Quantum Max Cut on a strip of 6 edge-sharing triangles

On 8 qubits, hᵢⱼ = (1 − SWAPᵢⱼ)/2 projects on a singlet. Bound the top eigenvalue λ of Σ hᵢⱼ over the 13 edges 1–2, 1–3, 2–3, 2–4, 3–4, 3–5, 4–5, 4–6, 5–6, 5–7, 6–7, 6–8, 7–8.

Bounds are rounded outwards (lower ones down, upper ones up). Percentages come from the printed bounds, and the share of λ that the matching achieves is rounded down.

Any state's score bounds λ from below. A maximum cut, {1,4,5,8} | {2,3,6,7}, misses 2–3, 4–5, 6–7, and scores 10/2 as a product state. Singlets on the matching 1–3, 2–4, 5–7, 6–8 leave 1/4 on the other edges, and score 4 + 9/4 = 6.25.

From above, a star of d edges has Σh ≤ (d+1)/2, so the positive parts of 2⟨h⟩ − 1 form a fractional matching. Its dual, yᵢ + yⱼ ≥ 1 with y = 1/2 on every vertex, gives λ ≤ (13 + 4)/2 = 8.5.

Squares of Hermitian operators are nonnegative, and expand by h² = h and {hᵢⱼ, hᵢₖ} = (hᵢⱼ + hᵢₖ − hⱼₖ)/2. Images are under (1 8)(2 7)(3 6)(4 5).
  (4 − 2(h₂₄ + h₃₄ + h₄₆) − h₄₅)² = 16 − 7(h₂₄ + h₃₄ + h₄₆) − 4h₄₅ − 2(h₂₃ + h₂₆ + h₃₆) − (h₂₅ + h₃₅ + h₅₆), weight 2, 2 images
  (9 − 5h₂₄ − 4(h₃₄ + h₄₆) − 2h₄₅)² = 81 − 40h₂₄ − 34(h₃₄ + h₄₆) − 19h₄₅ − 10(h₂₃ + h₂₆) − 5h₂₅ − 4(h₃₅ + h₅₆) − 8h₃₆, weight 1, 2 images
  (3 − 2(h₁₂ + h₁₃ + h₂₃))² = 9 − 6(h₁₂ + h₁₃ + h₂₃), weight 9, 2 images
The weighted sum is ≥ 0, with constant 2×2×16 + 2×81 + 2×9×9 = 388. Dropping non-edges, each coefficient of −h should reach 54:
  1–2, 7–8: 9×6 = 54
  1–3, 6–8: 9×6 = 54
  2–3, 6–7: 2×2 + 10 + 9×6 = 68
  2–4, 5–7: 2×7 + 40 = 54
  3–4, 5–6: 2×7 + 2×1 + 34 + 4 = 54
  3–5, 4–6: 2×1 + 2×7 + 4 + 34 = 54
  4–5: 2×2×4 + 2×19 = 54
So λ ≤ 388/54 < 7.1852.

Diagonalization certifies 6.93154 ≤ λ ≤ 6.93155. Measured from the lower end, the stars are 23% off and these squares 3.7%. At level k of a hierarchy, a semidefinite program finds the best sum of squares of degree-k polynomials in Paulis or swaps:
  Pauli level 1 (16 moments): λ ≤ 8.7469, 26% off
  swap level 1 (130 moments): λ ≤ 6.9707, 0.56% off
  Pauli level 2 (130 moments): λ ≤ 6.9343, 0.040% off
  swap level 1 plus products of two edges (326 moments, 0.3 s): λ ≤ 6.93155, <0.001% off

Uncertified ⟨h⟩ at swap level 1 (in brackets, the top eigenstate), for one edge of each symmetry class: 0.72 (0.77) on 1–2, 0.70 (0.67) on 1–3, 0.07 (0.05) on 2–3, 0.73 (0.71) on 2–4, 0.60 (0.65) on 3–4, 0.58 (0.55) on 3–5, 0.16 (0.15) on 4–5.

Total spin 4 scores 0. For each lower total spin S, the top eigenvalue, and its bound from swap level 1 with ⟨hS²⟩ = S(S+1)⟨h⟩ imposed:
  S = 3, irrep [7,1], dimension 8 − 1 = 7: x/2 ≈ 2.866, where x² − 8x + 13 = 0; bound 2.914
  S = 2, irrep [6,2], dimension 28 − 8 = 20: 5.039; bound 5.113
  S = 1, irrep [5,3], dimension 56 − 28 = 28: 6.223; bound 6.438
  S = 0, irrep [4,4], dimension 70 − 56 = 14: 6.932; bound 6.954
Only S = 0 has a bound reaching λ.

By the printed squares alone, the matching achieves 6.25/7.1852 ≥ 86.9% of λ.